A particle in a polyomino of 16 squares with four partitions

· A B C D E
F G H I J K
L M N O P ·

A to P are unit squares. Walls of zero thickness stand between A and B, between C and D, between I and O and between L and M. Bound the lowest eigenvalue λ of the continuum −∇² in the lettered region, with ψ = 0 on its walls. Then bound the probabilities of some well-occupied squares.

Bounds, including those on probabilities, are rounded outwards (lower ones down, upper ones up). Gaps and the probabilities' ranges come from the printed bounds.

Enlarging the region lowers λ, so the enclosing 6×3 box gives λ ≥ π²(1/36 + 1/9) ≥ 1.370. Rounding it into a disc of the same area 16 also lowers it (Faber–Krahn), so λ ≥ 2.4048²π/16 ≥ 1.135. Along a wall-to-wall chord of length ℓ, the kinetic energy is at least π²/ℓ² per unit probability. Summed over the axis-parallel chords through a point, 1/ℓ² is 1/36 + 1/9 = 5/36 in G, H and J; 1/16 + 1/9 = 25/144 in M, N and P; 1/36 + 1/4 = 5/18 in F, I and K; 1/9 + 1/4 = 13/36 in B and D; 1/4 + 1/4 = 1/2 in C and E; 1/16 + 1 = 17/16 in O; and no less in A and L. So λ ≥ 5π²/36 ≥ 1.370.

The inscribed 2×2 rectangle BCHI gives λ ≤ π²/2 ≤ 4.935. A better trial state mixes the normalized ground states of four rectangles, each extended by zero: u₁ on BCHI (2×2, level 4.935), u₂ on GHMN (2×2, level 4.935), u₃ on FGHIJK (6×1, level 10.15) and u₄ on BHN (1×3, level 10.97). Where they overlap, (∫uᵢuⱼ, ∫∇uᵢ·∇uⱼ) is (0.101, −0.500) for u₁u₂; (0.429, 1.18) for u₁u₃; (0.486, 1.74) for u₁u₄ and u₂u₄; (0.372, 1.03) for u₂u₃; (0.357, 0.490) for u₃u₄. These are rounded to the safe side, and ψ = 10u₁ + 10u₂ + 2u₃ + u₄ has ∫ψ² ≥ 278.108 and ∫|∇ψ|² ≤ 1098.53, so λ ≤ 3.951.

Hersch's method gives each shared edge its own number p, and adds p∫ψ² over that edge to the energy on one side and −p∫ψ² on the other, which changes nothing in total. Each square then separates into intervals with these Robin coefficients at their ends (∞ at walls), and λ is at least the lowest square's level. The table gives each interval's two coefficients and its ground state, with rounded constants and coordinates measured within the square, and adds up the exact levels, each rounded down.

square | x ends: ground state | y ends: ground state | level ≥
A | (∞, ∞): sin(πx) | (−2.7, ∞): sinh(2.67(1−y)) | 9.869 − 7.153 = 2.716
B | (∞, 0.3): sin(1.74x) | (−1.1, ∞): sinh(0.553(1−y)) | 3.032 − 0.307 = 2.725
C | (−0.3, ∞): sin(1.35(1−x)) | (−0.7, ∞): sin(0.921(1−y)) | 1.829 + 0.847 = 2.676
D | (∞, 0.7): sin(1.92x) | (−1.3, ∞): sinh(0.978(1−y)) | 3.687 − 0.956 = 2.731
E | (−0.7, ∞): sin(0.921(1−x)) | (−0.3, ∞): sin(1.35(1−y)) | 0.847 + 1.829 = 2.676
F | (∞, −1.8): sinh(1.68x) | (2.7, ∞): sin(2.41(1−y)) | −2.819 + 5.819 = 3.000
G | (1.8, −0.5): sin(0.527x + 0.28) | (0.8, 2.7): sin(1.53(1−y) + 0.52) | 0.277 + 2.354 = 2.631
H | (0.5, 0.9): cos(1.11x − 0.42) | (0.6, 1.1): cos(1.20y − 0.46) | 1.225 + 1.447 = 2.672
I | (−0.9, 0.3): cosh(1.03(1−x) + 0.30) | (∞, 0.7): sin(1.92y) | −1.071 + 3.687 = 2.616
J | (−0.3, 1.1): sin(0.608(1−x) + 0.50) | (1.7, 1.3): cos(1.54y − 0.84) | 0.369 + 2.363 = 2.732
K | (−1.1, ∞): sinh(0.553(1−x)) | (∞, 0.3): sin(1.74y) | −0.307 + 3.032 = 2.725
L | (∞, ∞): sin(πx) | (∞, −2.7): sinh(2.67y) | 9.869 − 7.153 = 2.716
M | (∞, −0.2): sin(1.43x) | (∞, −0.8): sin(0.759y) | 2.050 + 0.576 = 2.626
N | (0.2, 2.5): sin(1.26(1−x) + 0.47) | (∞, −0.6): sin(1.05y) | 1.589 + 1.108 = 2.697
O | (−2.5, −1.8): cosh(2.64(1−x) − 0.83) | (∞, ∞): sin(πy) | −6.964 + 9.869 = 2.905
P | (1.8, ∞): sin(2.25(1−x)) | (∞, −1.7): sinh(1.55y) | 5.046 − 2.418 = 2.628

Hence λ ≥ 2.616, set by I. Subdividing tightens this. Each row below uses the optimal p on its grid for the lower bound, and Rayleigh–Ritz with piecewise biquadratic functions for the upper one. Graded parts grow as 1:3:5:… from both ends.

parts per side | numbers p | functions | lower | upper | gap/upper | time
1 | 19 | 38 | 2.674 | 3.394 | 21% | 5 ms
2 equal | 102 | 204 | 2.837 | 3.302 | 14% | 20 ms
4 equal | 460 | 920 | 2.988 | 3.246 | 7.9% | 30 ms
8 equal | 1944 | 3888 | 3.082 | 3.218 | 4.2% | 0.1 s
8 graded | 1944 | 3888 | 3.138 | 3.198 | 1.9% | 0.1 s
16 graded | 7984 | 15968 | 3.173 | 3.193 | 0.63% | 0.7 s

The certificate's 2.616 closes 68% of the gap between the chords' 1.370 and the upper bound 3.193.

Add a potential ±v where the ground state has probability P. As a trial state it gives λ(±v) ≤ λ ± vP, so with λ ≤ 3.193, Hersch's lower bounds on λ(+v) and λ(−v) confine P.

place | v | λ(+v) ≥ | λ(−v) ≥ | proved range of P | best trial state
H | 1 | 3.489 | 2.785 | 29.6% to 40.8% | 35.3%
G | 1 | 3.315 | 2.951 | 12.2% to 24.2% | 17.9%
N | 1 | 3.272 | 3.022 | 7.9% to 17.1% | 12.4%
I | 1 | 3.245 | 3.049 | 5.2% to 14.4% | 9.6%